A ring of 16 squares around 1/2 of a flux quantum

· · · A · ·
B C D E F ·
G ○ ○ H I ·
J K L M N O
P · · · · ·

A flux f = 1/2 threads the hole ○, and the lettered unit squares are field-free, with Neumann walls. Bound the lowest eigenvalue λ₁ of the continuum magnetic Laplacian.

Bounds, including those on the difference between two levels, are rounded outwards (lower ones down, upper ones up). Gaps and that difference come from the printed bounds.

For an upper bound, let ψ have constant modulus, and let its phase change only across the strips from the hole to the outside: C, D, G, K and L of length 1; HI of length 2. They add like resistors, to Σ1/length = 11/2, so λ₁ ≤ π²/(16×11/2) ≤ 0.113.

From below, split ψ into its means on the squares and a remainder, which costs at least π². That gives 1/λ₁ ≤ 1/a + 1/π², where a is the lowest level of the squares' graph Laplacian, with the phase π on JK. Less 0.0476, that matrix has these Gaussian pivots:

square | neighbours | diagonal | pivot
A | E | 0.9524 | 0.952
B | C G | 1.9524 | 1.952
C | B D | 1.9524 | 1.440
D | C E | 1.9524 | 1.258
E | A D F H | 3.9524 | 2.108
F | E I | 1.9524 | 1.478
G | B J | 1.9524 | 1.107
H | E I M | 2.9524 | 2.297
I | F H N | 2.9524 | 1.492
J | G K P | 2.9524 | 2.018
K | J L | 1.9524 | 1.457
L | K M | 1.9524 | 1.266
M | H L N | 2.9524 | 1.560
N | I M O | 2.9524 | 1.068
O | N | 0.9524 | 0.016
P | J | 0.9524 | 0.0070

All 16 are positive, so a > 0.0476 and λ₁ ≥ 0.0473. On Crouzeix–Raviart triangles of diameter h:

h | edges | Liu's bound | linear Ritz | gap/Ritz | time
1 | 110 | 0.0520 | 0.0633 | 18% | 10 ms
1/2 | 412 | 0.0548 | 0.0594 | 7.7% | 20 ms
1/4 | 1592 | 0.0560 | 0.0579 | 3.3% | 40 ms
1/8 | 6256 | 0.05661 | 0.05733 | 1.3% | 0.2 s

Given Liu's bound on a higher level, Lehmann–Goerisch with quartic elements encloses two.

f | graph bound | given | λ₁ | λ₂ | strips' bound
1/12 | 0.00182 | λ₃ ≥ 0.428 | 0.002200 to 0.002201 | 0.2114 to 0.2115 | π²/3168 ≤ 0.00312
1/6 | 0.00725 | λ₃ ≥ 0.445 | 0.008723 to 0.008724 | 0.1927 to 0.1928 | π²/792 ≤ 0.0125
1/4 | 0.0159 | λ₃ ≥ 0.467 | 0.01928 to 0.01929 | 0.1680 to 0.1681 | π²/352 ≤ 0.0281
1/3 | 0.0276 | λ₃ ≥ 0.486 | 0.03319 to 0.03321 | 0.1418 to 0.1419 | π²/198 ≤ 0.0499
5/12 | 0.0402 | λ₃ ≥ 0.501 | 0.04839 to 0.04840 | 0.1186 to 0.1187 | 25π²/3168 ≤ 0.0779
1/2 | 0.0473 | λ₃ ≥ 0.506 | 0.05695 to 0.05696 | 0.1072 to 0.1073 | π²/88 ≤ 0.113

At f = 1/2 they avoid crossing by 0.0502 to 0.0504, and the lower quartic state has these probabilities, in percent and uncertified:

   ·    ·    ·  9.5    ·    ·
 0.6  2.3  5.7  9.1 10.4    ·
 0.1    ○    ○  9.4 10.7    ·
 0.8  2.5  5.7  8.9 11.0 12.2
 1.1    ·    ·    ·    ·    ·